Weighted clusters for the SU(3) Heisenberg model on the bond-decorated quartz net

SU(3) spins, each with three colours, sit on the infinite quartz net with an extra site on every bond. Its 3D cell has nine sites (A1 to A3, B1 to B6), and B6(0,0,1) is B6 shifted by (0,0,1) cells. Each cell's twelve bonds are equivalent, with J = 1: A1–B1, A1–B2, A1–B3, A1–B6(0,0,1), A2–B1, A2–B3(1,1,0), A2–B4, A2–B5(1,0,0), A3–B2(0,1,−1), A3–B4, A3–B5, A3–B6.
H = Σ J Pᵢⱼ counts each bond once. Pᵢⱼ swaps two sites' colours. Bound the ground-state energy per site, e.

Bounds are rounded outwards (lower ones down, upper ones up). Gaps and percentages come from the printed numbers.

Let p be the mean of ⟨P⟩ over the bonds. Then e = (4/3)p. The contents of Young diagrams with at most three rows show 4p ≥ −2 on a four-arm star (A1, B1, B2, B3, B6(0,0,1)). Multiplying by 1/3 gives e ≥ −0.6667.

Any state bounds e from above. These repeat a unit along the given cell vectors, perhaps with commuting or disjoint gates on top, so that interval arithmetic can evaluate them on the infinite lattice.
optimized unit | repeated by | e ≤
nine unentangled spins | (1,0,0) (0,1,0) (0,0,1) | 10⁻⁶
one 9-site cluster | (1,0,0) (0,1,0) (0,0,1) | −0.4960
two 9-site clusters joined by six 3-site gates | (1,2,0) (1,0,0) (0,0,1) | −0.5429

For Anderson's cluster bound, spread one cell's total coupling, 12 for p, over the matching terms in a cluster, to make an operator W. Averaged over its symmetry copies, ⟨W⟩ = 9e in the ground state, so e ≥ λ/9 for its lowest eigenvalue λ. The weights can be tuned, and other terms added with weights that cancel over equivalent places, since neither changes that average. These are five of 38 clusters tried with tuned weights, each the best trade-off of bound and simplicity in its size range, except IV, picked as a weaker contrast:
I, A1 with its four neighbours: A1, B1, B2, B3, B6(0,0,1)
II, A1 with its four neighbours and two further sites: A1, B1, B2, B3, B6(0,0,1), A2(−1,−1,0), A2
III, B1 with its two neighbours and six further sites: B1, A1, A2, B4, B6(0,0,1), B3, B3(1,1,0), B2, B5(1,0,0)
IV, A1 with its four neighbours and four further sites: A1, B1, B2, B3, B6(0,0,1), A2, A3(0,0,1), A2(−1,−1,0), A3(0,−1,1)
V, B1 with its two neighbours and eight further sites: B1, A1, A2, B4, B6(0,0,1), B3, B3(1,1,0), B2, B5(1,0,0), A3, A3(0,0,1)

The table has certified lower bounds on e, with the number of free weights in brackets. The gap is from a row's best bound to the best trial state's energy, relative to 0.9873, that state's depth below the infinite-temperature energy 4/9.
cluster | sites | bonds | equal weights | tuned weights | added pair terms | added three-site terms | gap | seconds
I | 5 | 4 | −0.6667 | none free | none free | none free | 13% | <0.1
II | 7 | 6 | −0.8522 | −0.6667 (2) | −0.6667 (3) | −0.6667 (5) | 13% | 0.2
III | 9 | 8 | −0.6623 | −0.6564 (3) | −0.6561 (6) | −0.6535 (12) | 11% | 0.6
IV | 9 | 8 | −0.8981 | −0.6667 (1) | none free | none free | 13% | 0.6
V | 11 | 10 | −0.7729 | −0.6550 (4) | −0.6540 (11) | not run | 11% | 10
On III, tuned weights close 4.9% of the gap from −0.6623, added pair terms 0.25% and added three-site terms 2.2%.

Number the sites of III from 1 to 9. Each row's terms share its weight evenly.
for | terms | equal weight | mean in a ground state of that W | tuned weight
p | 1–2, 1–3 | 3 | −0.207 | 3.55
p | 2–5, 3–4 | 3 | −0.615 | 2.82
p | 2–6, 3–7 | 3 | −0.630 | 2.81
p | 2–8, 3–9 | 3 | −0.534 | 2.82
Equal weights let p be −0.630 on 2–6 but −0.207 on the equivalent 1–2. Tuning gives these two terms the weights 1.4 and 1.8, and both means become −0.492 in a mixture of the tuned W's lowest states. For the Young diagrams [4,3,2], [3,3,3], [5,2,2], [4,4,1], [5,3,1], W's lowest levels are −5.9088, −5.9073, −5.8509, −5.1530, −5.0798, and no other sector goes below the least of them. With these rounded weights, interval Cholesky factorization proves W ≥ −5.9088, so e ≥ −0.6566. The table's −0.6564 comes from a separate certificate, with the weights tuned to seven decimals.

The best lower bound is the table's entry for III with added three-site terms, whose certificate isn't printed. So −0.6535 ≤ e ≤ −0.5429, which is 0.5429 to 0.6535 below the unentangled state's 0. Diagonalizing 9 sites with periods (1,0,0) (0,1,0) (0,0,1) gives an uncertified −0.6667, which the lower bound rules out for the infinite lattice.